Sturmian bounds for He₂H₃⁶⁺ as a piece of the body-centred cubic lattice

Nuclei 1–5, of charges 2, 1, 1, 2, 1, are fixed at (0,2,1), (1,1,0), (1,1,2), (2,0,1) and (2,2,3), in units of 1.5/√3. An electron in ℝ³, at distances r₁, …, r₅ from them, has H = −½Δ − 2/r₁ − 1/r₂ − 1/r₃ − 2/r₄ − 1/r₅ in atomic units. We enclose its ground energy E.

Bounds are rounded outwards (lower ones down, upper ones up), and the ratios Mv/v up for E's lower bound and down for its upper one. Gaps and percentages of −E come from the printed bounds.

The point group Cs makes the sites within {1,4} equivalent. The table gives the distances Rᵢⱼ, the potential of the other charges Zⱼ, and ⟨H⟩ (rounded up) in each nucleus's own 1s orbital. Distances, overlaps and matrices are shown rounded, but used unrounded.
site | to 1 | to 2 | to 3 | to 4 | to 5 | Σ Zⱼ/Rᵢⱼ | 1s energy
1 | 0 | 1.5 | 1.5 | 2.45 | 2.45 | 2.56 | −4.54
2 | 1.5 | 0 | 1.73 | 1.5 | 2.87 | 3.59 | −3.70
3 | 1.5 | 1.73 | 0 | 1.5 | 1.5 | 3.91 | −3.94
5 | 2.45 | 2.87 | 1.5 | 2.45 | 0 | 2.65 | −3.01
Site 1 gives E ≤ −4.54, and merging all 7 units of charge gives E ≥ −24.5.

In the inner product of −½Δ + k²/2, k/rᵢ = Σₙ Pᵢₙ/n, where Pᵢₙ projects on the n² Sturmians of shell n about site i (hydrogen orbitals, all with exponent k). So H ≥ −k²/2 exactly when K = Σ ZᵢPᵢₙ/n is at most k (Birman–Schwinger). Past shell N, replacing 1/n by 1/(N+1) raises K and gives a lower bound on E, while replacing it by 0 gives an upper bound. As Σₙ Pᵢₙ = 1, either leaves a finite matrix.

For N = 1, K ≤ 3.5 + ½Σ ZᵢPᵢ₁, and that sum's nonzero eigenvalues are those of Mᵢⱼ = S(Rᵢⱼ)Zⱼ, with the overlap S(R) = (1+kR)e^(−kR). For a positive v, the top one lies between the least and greatest (Mv)ᵢ/vᵢ (Collatz–Wielandt). At k = 4.6, S(1.5) = 0.0080, S(1.73) = 0.0031 and the rest are under 0.0005. With v = 1 the greatest ratio is 2.017. So K ≤ 3.5 + 2.017/2 ≤ 4.6, and E ≥ −10.58.
For the upper bound, K ≥ Σ ZᵢPᵢ₁. At k = 2.2, S(1.5) = 0.159, S(1.73) = 0.106, S(2.45) = 0.029 and S(2.87) = 0.013. Here are M, with its columns summed over equivalent sites, and a v:
M | 1,4 | 2 | 3 | 5 | v | Mv/v
1 | 2.058 | 0.159 | 0.159 | 0.029 | 2 | 2.216
2 | 0.634 | 1 | 0.106 | 0.013 | 1 | 2.375
3 | 0.634 | 0.106 | 1 | 0.159 | 1 | 2.375
5 | 0.117 | 0.013 | 0.159 | 1 | 0 | –
So K reaches 2.216 ≥ 2.2, and E ≤ −2.42.

More shells, with k tuned, give these bounds in interval arithmetic. Only functions invariant under Cs are needed, as the ground state is positive.
N | functions | tail 7/(N+1) | lower | upper | gap/(−E) | time
1 | 4 | 7/2 | −10.2 | −2.4 | 158% | 80 ms
2 | 17 | 7/3 | −6.78 | −3.30 | 71% | 40 ms
3 | 44 | 7/4 | −5.57 | −4.13 | 29% | 50 ms
4 | 90 | 7/5 | −5.18 | −4.60 | 12% | 60 ms
6 | 259 | 1 | −5.01 | −4.84 | 3.5% | 0.2 s
8 | 564 | 7/9 | −4.967 | −4.893 | 1.5% | 0.7 s
12 | 1742 | 7/13 | −4.948 | −4.922 | 0.53% | 7.7 s
From N = 8 to 12 the gap falls like N^−2.6. The upper bound passes site 1's −4.54 by N = 4. An uncertified Ritz calculation in 269 Gaussians gives −4.937.

A cut only misprices the weight beyond it. Here, uncertified, are the N = 12 trial state's weights ⟨Pᵢₙ⟩ in percent, the Gaussians' ⟨1/rᵢ⟩ = −∂E/∂Zᵢ, and the same derivative of the N = 2 lower bound.
site | n=1 | 2 | 3 | 4 | 5 | 6 | n>6 | ⟨1/rᵢ⟩ | at N=2
1 | 29.5 | 17.7 | 17.4 | 15.5 | 8.9 | 3.7 | 7.3 | 1.05 | 2.37
2 | 10.6 | 26.7 | 33.7 | 17.9 | 3.9 | 2.1 | 5.1 | 0.834 | 1.22
3 | 15.6 | 29.6 | 29.5 | 14.6 | 3.8 | 1.9 | 5.0 | 0.916 | 1.22
5 | 0.5 | 3.4 | 14.3 | 29.6 | 27.1 | 10.0 | 15.1 | 0.465 | 1.19
So ⟨−½Δ⟩ ≈ −4.937 + 4×1.05 + 0.834 + 0.916 + 0.465 ≈ 1.5. Cutting only some sites from 8 shells to 2 drops the lower bound from −4.967 to −5.550 for {1,4} (12% of −E), −5.243 for {5} (5.6%), −5.071 for {2} (2.1%) and −5.065 for {3} (2.0%).

Taking one nucleus away, with the others fixed, releases its repulsion less the rise in E:
removed | N | new E | repulsion lost | net energy released
1 | 8 | [−3.854, −3.795] | [5.116, 5.117] | [3.963, 4.049]
2 | 11 | [−4.194, −4.159] | [3.592, 3.593] | [2.803, 2.865]
3 | 11 | [−4.142, −4.103] | [3.910, 3.911] | [3.065, 3.131]
5 | 16 | [−4.4888, −4.4787] | [2.647, 2.648] | [2.177, 2.215]
Losing nucleus 1 provably releases most among these.